Band bottom of a hexagonal array of quantum dots with space group P3₁21

A particle in the infinite continuum has H = −∇²/(4π²) + V. The cell is spanned by two unit vectors 120° apart and a perpendicular one of length 1.6. With centres in fractional coordinates, V = −0.8 in balls of radius 0.18 centred at (0.15, 2/3, 0.85), (1/3, 29/60, 11/60), (29/60, 1/3, 49/60), (31/60, 0.85, 31/60), (2/3, 0.15, 0.15) and (0.85, 31/60, 29/60); and V = 0 elsewhere. Bound its least energy E₀.

Bounds are rounded outwards (lower ones down, upper ones up), and each term in a sum's upper bound is rounded up. Percentage widths come from the printed numbers.

The balls fill f = 6×(4π/3)×0.18³/(1.6×√3/2) ≈ 0.105781 of the cell. So ⟨V⟩ ≈ −0.084625, its variance is σ² ≈ 0.06054, and −0.8 ≤ E₀ ≤ −0.0846. Wave vectors are listed in the reciprocal basis, so exp(2πi G·r) is periodic for integers G = (h, j, l), and |G|² = (4/3)[h² + hj + j² + (75/256)l²]. The ground state is periodic, and every wave but the constant has kinetic energy t = |G|² ≥ 0.390625. Temple's bound fails, since 0.390625 − 0.8 doesn't exceed ⟨V⟩. Capping all those t at 0.390625 lowers H to 0.390625 + V minus 0.390625 times the projector on the constant. So E is a lower bound if 0.390625 + V − E is positive, with harmonic mean at least 0.390625. At E = −0.4785 that mean is 1/(0.105781/0.069125 + 0.894219/0.869125) ≈ 0.39075.

The Fourier coefficients are V(G) = V f F S, where F = 3(sin x − x cos x)/x³ at x = 2π|G| × radius, and S is the mean of exp(−2πi G·r) over the centres. Let w sum |V(G)|² over a set of equivalent G, so that by Parseval the w total σ². Among the first shells, it vanishes for (0, 0, 1) and (0, 0, 2). Off the constant, H ≥ t − 0.8, so by the Schur complement any E below −0.409375 with Σ w/(t − 0.8 − E) ≤ ⟨V⟩ − E is a lower bound. Try E = −0.4094, with F and w calculated from unrounded values:

G | count | t | x | F | S | w | w/(t − 0.3906) ≤
(1, 0, 0) | 6 | 4/3 | 1.31 | 0.840 | −0.302 | 0.00277 | 0.00294
(1, 0, 1) | 6 | 331/192 | 1.48 | 0.796 | 0.097 − 0.168i | 0.00102 | 0.00077
(0, 1, 1) | 6 | 331/192 | 1.48 | 0.796 | −0.147 − 0.255i | 0.00237 | 0.00178
(1, 0, 2) | 6 | 139/48 | 1.92 | 0.675 | 0.243 + 0.420i | 0.004615 | 0.00185
(0, 1, 2) | 6 | 139/48 | 1.92 | 0.675 | −0.051 + 0.088i | 0.000203 | 0.00009
(0, 0, 3) | 2 | 225/64 | 2.12 | 0.617 | −0.951 | 0.004929 | 0.00158

The remaining 0.04463, or 74% of σ², has t ≥ 4 and adds at most 0.01237. The total, 0.02138, is under ⟨V⟩ − E ≥ 0.32477, so E₀ ≥ −0.4094, which beats −0.4785.

In real space, cut out a ball of radius 0.289 around each dot, with a free (Neumann) wall, which can only lower the energy. These don't overlap, and H ≥ 0 between them. At E = −0.209 the radial solution sin(qr)/r has q ≈ 4.8303, no node, and u′/u ≈ −1.4760 at r = 0.18. The outer solution, with decay rate 2.87245 and no slope at the wall, has the lower value −1.4762 there. Joined, they make a positive u with Hu ≥ Eu, so E₀ ≥ −0.209, which is better than −0.4094.

Now keep all waves below t = Λ, and write [g] for a function's matrix in them. Schur's bound subtracts ([V²] − [V]²)/(Λ − 0.8 − E) from [V]. Capping the kinetic energy at Λ replaces [V] by [1/(Λ + V − E)]⁻¹ − Λ + E, since a positive g is at least [1/g]⁻¹. Either way, E is a lower bound if t plus that matrix has no eigenvalue below E.

waves | Λ | Ritz (upper) | Schur | capped | width/(⟨V⟩ − E₀) | time
1 | 0.391 | −0.08 | −0.55 | −0.48 | 2673% | 4 ms
23 | 2.90 | −0.088 | −0.116 | −0.115 | 180% | 4 ms
43 | 4.39 | −0.092 | −0.107 | −0.106 | 94% | 9 ms
135 | 8.85 | −0.0988 | −0.1018 | −0.1016 | 19% | 46 ms
391 | 52/3 | −0.0994 | −0.1005 | −0.1005 | 7.4% | 0.8 s
989 | 31.1 | −0.09959 | −0.10001 | −0.10001 | 2.8% | 12 s

So −0.10001 ≤ E₀ ≤ −0.09959. The table's percentages take ⟨V⟩ − E₀ as 0.014965. From 135 waves on, the width falls about as Λ^−1.5. The Ritz state has kinetic energy 0.017, and 15% of its weight in the balls, which fill 11%.

Second-order perturbation theory has Σw/t ≈ 0.00208 + 0.00059 + 0.00137 + 0.00159 + 0.00007 + 0.00140, plus at most 0.01116. Its energy, in [−0.1029, −0.0917], isn't placed on either side of E₀ by these bounds.

At other strengths:

V scaled by | ⟨V⟩ | capped, one wave | E₀ from 391 waves
−1 | 0.0846 | 0.0284 | [0.07262, 0.07331]
0.25 | −0.0212 | −0.0365 | [−0.02205, −0.02198]
1 | −0.0846 | −0.4785 | [−0.1005, −0.0994]
4 | −0.3385 | −2.8557 | [−0.728, −0.699]